Is the CCSD density matrix that of any state? 1,2,3-triazine (C₃H₃N₃) with C2–H2 and C3–H3 at 1.6 Å, (10e, 10o)

The model geometry is planar C2v, with these bond lengths in Å: C1–C2, C1–C3 1.39; C2–N1, C3–N3 1.33; N1–N2, N2–N3 1.29; C1–H1 1.08; C2–H2, C3–H3 1.08. Angles: C3–C1–C2 115°, N1–C2–C1 121°, H2–C2–C1 123°. From there C2–H2 and C3–H3 are set to 1.6 Å, the pieces moving rigidly. H is the Coulomb Hamiltonian of 10 electrons in the 10 natural orbitals of a ¹A₁ CASSCF/6-31G solution, with 16 inner orbitals (10 a₁, 6 b₂) kept full. This finite model is defined by its integrals in double precision, and its lower bounds say nothing about the continuum.

Orbitals (C2v labels; main atomic weights):
1 (b₁): π(C–C, C–N, N–N); C2/C3 2p 36%, N1/N3 2p 31%, C1 2p 19%
2 (a₁): σ(C2–H2, C3–H3); H2/H3 1s 42%, C2/C3 2p 39%
3 (b₂): σ(C2–H2, C3–H3); H2/H3 1s 49%, C2/C3 2p 39%
4 (a₂): π(C–N); N1/N3 2p 58%, C2/C3 2p 42%
5 (b₁): π(C–C, N–N); N2 2p 38%, C1 2p 29%, N1/N3 2p 18%
6 (b₁): π*(C–C, N–N); N2 2p 38%, C1 2p 27%, N1/N3 2p 25%
7 (a₂): π*(C–N); C2/C3 2p 58%, N1/N3 2p 42%
8 (a₁): σ*(C2–H2, C3–H3); H2/H3 1s 57%, C2/C3 2p 25%
9 (b₂): σ*(C2–H2, C3–H3); H2/H3 1s 50%, C2/C3 2p 35%
10 (b₁): π*(C–C, C–N, N–N); C2/C3 2p 40%, N1/N3 2p 26%, C1 2p 24%

The determinant Φ with occupations |2222200000⟩ lies at −278.2731 hartree. E is H's lowest singlet eigenvalue, in millihartree (mEh) from there, and −E will be called the correlation energy. Which positivity conditions do the CCSD moments break, and does that take the CCSD energy below E?

Energy bounds are rounded outwards (lower ones down, upper ones up), and the Hartree–Fock, MP2, CCSD and CCSD(T) energies towards E. The bounds' gaps, and the percentages that follow, come from the printed numbers.

⟨H⟩ is linear in the one- and two-electron density matrices (the moments), so its minimum under conditions that every state obeys is a lower bound, here certified in interval arithmetic. The minimizing moments are called the optimum. With annihilators a, occupations n = a†a and their total N, ⟨B†B⟩ ≥ 0 for any linear combination B of monomials aa (D), a†a† (Q) or a†a (G). For aaa (T1) or a†aa (T2), the three-electron terms cancel in ⟨B†B + BB†⟩ ≥ 0. The moments are spin-invariant, and obey the sum rules ⟨X(N − 10)⟩ = ⟨XS_z⟩ = 0 for X = 1 or a†a.

Full CI (4,956 ¹A₁ functions) gives a state Ψ with the leading weights |2222200000⟩ 0.790, |2112200110⟩ 0.032, |2221111000⟩ 0.031, |2222020000⟩ 0.025, |2220202000⟩ 0.021, |1222110001⟩ 0.014. Ψ proves E ≤ −175.973 and is numerically exact, so a lower bound's gap to that is its own slack. MP2, CCSD (iterated from the CISD amplitudes) and CCSD(T) are floating-point values for the same H, on the restricted Hartree–Fock solution that Φ relaxes to. Its HOMO–LUMO gap is 0.54 hartree. In mEh from Φ, it lies at −0.371, MP2 at −104.192, CCSD at −174.413 and CCSD(T) at −176.041.

The CCSD moments are symmetrized matrix elements between its left (Λ) and right states. They obey the sum rules and give its energy, but since the two states differ, squares need not be positive. Like the optima, they are uncertified. In this selection, n with no arrow counts both spins, and S is an orbital's spin.
rounded mean of | Ψ | CCSD | DQG+T1+T2 | DQG
n₁ | 1.949 | 1.949 | 1.947 | 1.935
n₂ | 1.918 | 1.918 | 1.917 | 1.912
n₃ | 1.911 | 1.912 | 1.910 | 1.901
n₄ | 1.884 | 1.885 | 1.881 | 1.869
n₅ | 1.879 | 1.878 | 1.876 | 1.863
n₆ | 0.123 | 0.124 | 0.127 | 0.137
n₇ | 0.117 | 0.116 | 0.121 | 0.132
n₈ | 0.089 | 0.088 | 0.090 | 0.099
n₉ | 0.082 | 0.081 | 0.083 | 0.088
n₁₀ | 0.049 | 0.048 | 0.050 | 0.063
a†₆↑a†₆↓a₅↓a₅↑ | −0.165 | −0.171 | −0.166 | −0.170
a†₇↑a†₇↓a₄↓a₄↑ | −0.151 | −0.156 | −0.151 | −0.154
a†₈↑a†₈↓a₃↓a₃↑ | −0.106 | −0.105 | −0.107 | −0.136
S₂·S₃ | −0.028 | −0.029 | −0.028 | −0.017
S₈·S₉ | −0.028 | −0.029 | −0.028 | −0.015

An eigenvalue is the least value of a condition's mean square over B with coefficients of norm 1. For the CCSD moments:
condition | eigenvalue | its operator B
D | −0.0010 | 0.68 a₇↓a₆↑ − 0.68 a₇↑a₆↓ + 0.15 a₁₀↓a₇↑ − 0.15 a₁₀↑a₇↓ + 0.10 a₅↓a₄↑ + …
Q | −0.0011 | 0.70 a†₄↑a†₅↓ − 0.70 a†₄↓a†₅↑ + 0.10 a†₆↑a†₇↓ − 0.10 a†₆↓a†₇↑ + …
G | −0.0010 | 0.51 a†₄↑a₇↑ + 0.51 a†₄↓a₇↓ + 0.42 a†₅↑a₆↑ + 0.42 a†₅↓a₆↓ − 0.16 a†₂↑a₈↑ + …
T1 | above −10⁻⁵ | –
T2 | −0.0014 | 0.41 n₆↓a₅↑ + 0.41 n₆↑a₅↑ + 0.30 a†₇↓a₆↓a₄↑ − 0.25 a†₅↓a₆↓a₆↑ + 0.24 n₇↑a₅↑ + …

CCSD violates D, for example on orbitals 4 [π(C–N)], 7 [π*(C–N)] and 10 [π*(C–C, C–N, N–N)]. Take B₁ = a₄↓a₄↑, B₂ = a₇↓a₇↑ and B₃ = a₁₀↓a₁₀↑.
rounded mean of | Ψ | CCSD
B₁†B₁ = n₄↑n₄↓ | 0.9129 | 0.9130
B₂†B₂ = n₇↑n₇↓ | 0.0289 | 0.0282
B₃†B₃ = n₁₀↑n₁₀↓ | 0.0061 | 0.0053
B₁†B₂ = a†₄↑a†₄↓a₇↓a₇↑ | −0.1508 | −0.1556
B₁†B₃ = a†₄↑a†₄↓a₁₀↓a₁₀↑ | −0.0362 | −0.0321
B₂†B₃ = a†₇↑a†₇↓a₁₀↓a₁₀↑ | 0.0088 | 0.0086
For B = B₁ + 7B₂ − 5B₃, the last column gives ⟨B†B⟩ = 0.9130 + 49×0.0282 + 25×0.0053 − 14×0.1556 + 10×0.0321 − 70×0.0086 = −0.0321, against 0.1163 in Ψ.

CCSD violates Q, for example on orbitals 4 [π(C–N)], 5 [π(C–C, N–N)], 6 [π*(C–C, N–N)] and 7 [π*(C–N)]. Take B₁ = a†₆↑a†₇↓, B₂ = a†₆↓a†₇↑ and B₃ = a†₄↑a†₅↓.
rounded mean of | Ψ | CCSD
B₁†B₁ = (1−n₆↑)(1−n₇↓) = 1 − n₆↑ − n₇↓ + n₆↑n₇↓ | 0.8947 | 0.8925
B₂†B₂ = (1−n₆↓)(1−n₇↑) = 1 − n₆↓ − n₇↑ + n₆↓n₇↑ | 0.8947 | 0.8925
B₃†B₃ = (1−n₄↑)(1−n₅↓) = 1 − n₄↑ − n₅↓ + n₄↑n₅↓ | 0.0146 | 0.0122
B₁†B₂ = a₇↓a₆↑a†₆↓a†₇↑ = a†₆↓a†₇↑a₇↓a₆↑ | −0.0060 | −0.0069
B₁†B₃ = a₇↓a₆↑a†₄↑a†₅↓ = a†₄↑a†₅↓a₇↓a₆↑ | −0.1024 | −0.1025
B₂†B₃ = a₇↑a₆↓a†₄↑a†₅↓ = a†₄↑a†₅↓a₇↑a₆↓ | 0.0272 | 0.0313
For B = 3B₁ − B₂ + 24B₃, the last column gives ⟨B†B⟩ = 9×0.8925 + 0.8925 + 576×0.0122 + 6×0.0069 − 144×0.1025 − 48×0.0313 = −0.2688, against 1.3414 in Ψ.

CCSD violates G, for example on orbitals 4 [π(C–N)], 5 [π(C–C, N–N)], 6 [π*(C–C, N–N)], 7 [π*(C–N)] and 10 [π*(C–C, C–N, N–N)]. Take B₁ = a†₄↑a₁₀↓, B₂ = a†₄↑a₆↓ and B₃ = a†₅↑a₇↓.
rounded mean of | Ψ | CCSD
B₁†B₁ = (1−n₄↑)n₁₀↓ = n₁₀↓ − n₄↑n₁₀↓ | 0.005878 | 0.004033
B₂†B₂ = (1−n₄↑)n₆↓ = n₆↓ − n₄↑n₆↓ | 0.005475 | 0.002660
B₃†B₃ = (1−n₅↑)n₇↓ = n₇↓ − n₅↑n₇↓ | 0.004750 | 0.001978
B₁†B₂ = (1 − n₄↑)a†₁₀↓a₆↓ | −0.001542 | −0.001466
B₁†B₃ = a†₁₀↓a₄↑a†₅↑a₇↓ = −a†₅↑a†₁₀↓a₇↓a₄↑ | 0.000096 | 0.000058
B₂†B₃ = a†₆↓a₄↑a†₅↑a₇↓ = −a†₅↑a†₆↓a₇↓a₄↑ | 0.001827 | 0.002054
For B = B₁ + 3B₂ − 3B₃, the last column gives ⟨B†B⟩ = 0.004033 + 9×0.002660 + 9×0.001978 − 6×0.001466 − 6×0.000058 − 18×0.002054 = −0.000341, against 0.055189 in Ψ.

The lower bounds L are:
conditions | L | gap over −E | seconds
DQ | −2606.958 | 1381% | 0.3
DQG | −204.634 | 16% | 0.3
DQG+T1 | −186.266 | 5.8% | 1.0
DQG+T1+T2 | −177.517 | 0.88% | 7.8
Each comes with an identity ⟨H⟩ − L = a sum of squares, which holds for any moments that obey the sum rules. Split by condition, the certificates found give, in mEh:
certificate | moments | D | Q | G | T1 | T2 | rounding | ⟨H⟩ − L
DQ | Ψ | 1190.258 | 1240.725 | – | – | – | 0.002 | 2430.985
DQ | CCSD | 1191.960 | 1240.584 | – | – | – | 0.001 | 2432.545
DQG | Ψ | 3.914 | 4.358 | 20.388 | – | – | 0.001 | 28.661
DQG | CCSD | 3.569 | 4.060 | 22.593 | – | – | −0.001 | 30.221
DQG+T1 | Ψ | 0.446 | 0.208 | 4.497 | 5.141 | – | 0.001 | 10.293
DQG+T1 | CCSD | 0.297 | 0.137 | 5.743 | 5.676 | – | 0.000 | 11.853
DQG+T1+T2 | Ψ | 0.066 | 0.093 | 0.385 | 0.008 | 0.991 | 0.001 | 1.544
DQG+T1+T2 | CCSD | −0.041 | −0.048 | 0.816 | 0.010 | 2.367 | 0.000 | 3.104

CCSD is at least 1.560 mEh above E (about 0.89% of −E), although no state has its moments. CCSD(T) lies within the last pair of printed bounds, which do not say on which side of E it is. MP2 is at least 71.781 mEh above E (about 41% of −E).